Hydrogen in a hard sphere with a tetrahedral field, an electric field and a magnetic field

In atomic units and without spin, H = ½(p + A)² − 1/r + 20(x²z − y²z) + 4z, with A = 5(−y, x, 0), in the continuum ball r < 1, with ψ = 0 at its wall. Enclose E, the lowest level with L_z ≡ 1 mod 2. Levels are counted within that sector.

Bounds are rounded outwards (lower ones and floors down, upper ones up). Gaps come from the printed numbers.

Split off U = 20(x²z − y²z) + 4z + 12.5(x² + y²), which is at least −7.7 − 4 = −11.7 in the ball. The rest, including 5L_z, separates, and local energies bound its first levels:
level | orbital (m) | at least | with U = −11.7
1 | 2p (−1) | 3.22 | −8.48
2 | 4f (−3) | 7.89 | −3.81
3 | 3d (−1) | 9.96 | −1.74
4 | 2p (1) | 13.22 | 1.52
5 | 5g (−3) | 17.03 | 5.33
6 | 6h (−5) | 17.37 | 5.67
7 | 4f (−1) | 17.89 | 6.19
8 | 3d (1) | 19.96 | 8.26
9 | 3p (−1) | 22.47 | 10.77
10 | 5g (−1) | 27.03 | 15.33

Try f = r(1 − r)Y(1, −1), where Y(ℓ, m) are normalized spherical harmonics with Condon–Shortley signs.
  (x²z − y²z)Y(1, −1) = r³[−(2√5/35)Y(2, 1) + (√30/105)Y(4, 1) + (√210/105)Y(4, −3)], and ⟨r³⟩ = 7/24.
  zY(1, −1) = r[(√5/5)Y(2, −1)], and ⟨r⟩ = 5/8.
  (x² + y²)Y(1, −1) = r²[(4/5)Y(1, −1) − (2√14/35)Y(3, −1)], and ⟨r²⟩ = 5/12.
With ⟨½p²⟩ = 21/2 and ⟨1/r⟩ = 7/4, E ≤ 10.5 − 1.75 − 5 + 25/6 ≤ 7.92, and the variance is 55.09. Temple's bound E ≥ ⟨H⟩ − variance/(ρ − ⟨H⟩) needs a floor ρ under level 2 but above ⟨H⟩, and −3.81 is too low.

To raise it, replace U by sU − 11.7(1 − s), so that every level rises with s. A floor ρ for one level then stays valid at larger s. There, each negative root of (H − ρ)v = μ(H − ρ)²v in a basis gives a floor ρ + 1/μ for one of the levels below (Lehmann). With 504 polynomials, and each s chosen beforehand from their Ritz values:
s | floor used | new floors, from level 1 | seconds, given the matrices
0.25 | 15.33 for level 10 | −4.68, 0.42, 1.95, 5.33, 9.35, 9.91, 10.24, 11.95, 14.58 | 0.1
0.4 | 14.58 for level 9 | −2.43, 2.91, 4.17, 7.60, 11.71, 12.14, 12.98, 14.15 | 0.1
0.45 | 14.15 for level 8 | −1.68, 3.73, 4.91, 8.35, 12.48, 12.89, 13.89 | 0.1
0.7 | 12.48 for level 5 | 2.00, 7.72, 8.70, 12.08 | 0.09
0.9 | 12.08 for level 4 | 4.91, 10.74, 11.83 | 0.09
0.95 | 11.83 for level 3 | 5.63, 11.48 | 0.09
With ρ = 11.48 as the floor for level 2, the single function f gives E ≥ 7.917 − 55.09/3.563 ≥ −8. Two orthogonal functions, each normalized, do better:
function | row of H | row of H² | coefficient
r(1 − r)Y(1, −1) | 7.917, 5.229 | 117.76, 311.20 | 5
r(1 − r)(r − 5/8)Y(1, −1) | 5.229, 29.405 | 311.20, 1483.90 | −1
That mixture has ⟨H⟩ ≈ 175.04/26 ≈ 6.732, ⟨H²⟩ ≈ 1315.9/26 ≈ 50.61 and variance 5.29, so 5.6 ≤ E ≤ 6.8.

Lehmann's lower bound is Temple's for the best mixture. Here it and Ritz's upper bound use polynomials in r, x, y and z that vanish at the wall, and Δ ≈ 5.86 is the distance to level 2.
degree | functions | Lehmann from 11.48 | Ritz | gap/Δ | seconds, given the matrices
2 | 2 | −8 | 8 | 2.7 | 0.004
3 | 6 | 5.71 | 6.57 | 0.15 | 0.004
4 | 14 | 5.80 | 6.44 | 0.11 | 0.004
5 | 26 | 6.26 | 6.37 | 0.019 | 0.005
6 | 44 | 6.332 | 6.352 | 0.0034 | 0.006
8 | 100 | 6.3483 | 6.3495 | 2.0e-4 | 0.01
10 | 190 | 6.349380 | 6.349398 | 3.1e-6 | 0.03
12 | 322 | 6.34939673 | 6.34939696 | 3.9e-8 | 0.08
The first floor, −3.81, is below E itself.

The best function has ⟨x²z − y²z⟩ ≈ −0.00759 (f has 0), ⟨z⟩ ≈ −0.101 (f has 0) and ⟨x² + y²⟩ ≈ 0.253 (f has 0.333), and its largest weights are 0.9557 on Y(1, −1), 0.0313 on Y(2, −1), 0.0075 on Y(3, −1), 0.0026 on Y(4, −3) and 0.0017 on Y(2, 1) (uncertified).

Scaling the applied fields:
factor | steps in s | level 2's floor before | after | lower | upper
0.1 | 1 | 7.55 | 8.75 | 7.7567 | 7.7568
0.3 | 2 | 6.21 | 10.01 | 7.0248 | 7.0249
0.7 | 5 | 3.27 | 12.54 | 6.3177 | 6.3178
1 | 6 | −3.81 | 11.48 | 6.3493 | 6.3494
At factor 1.3 no bound was found.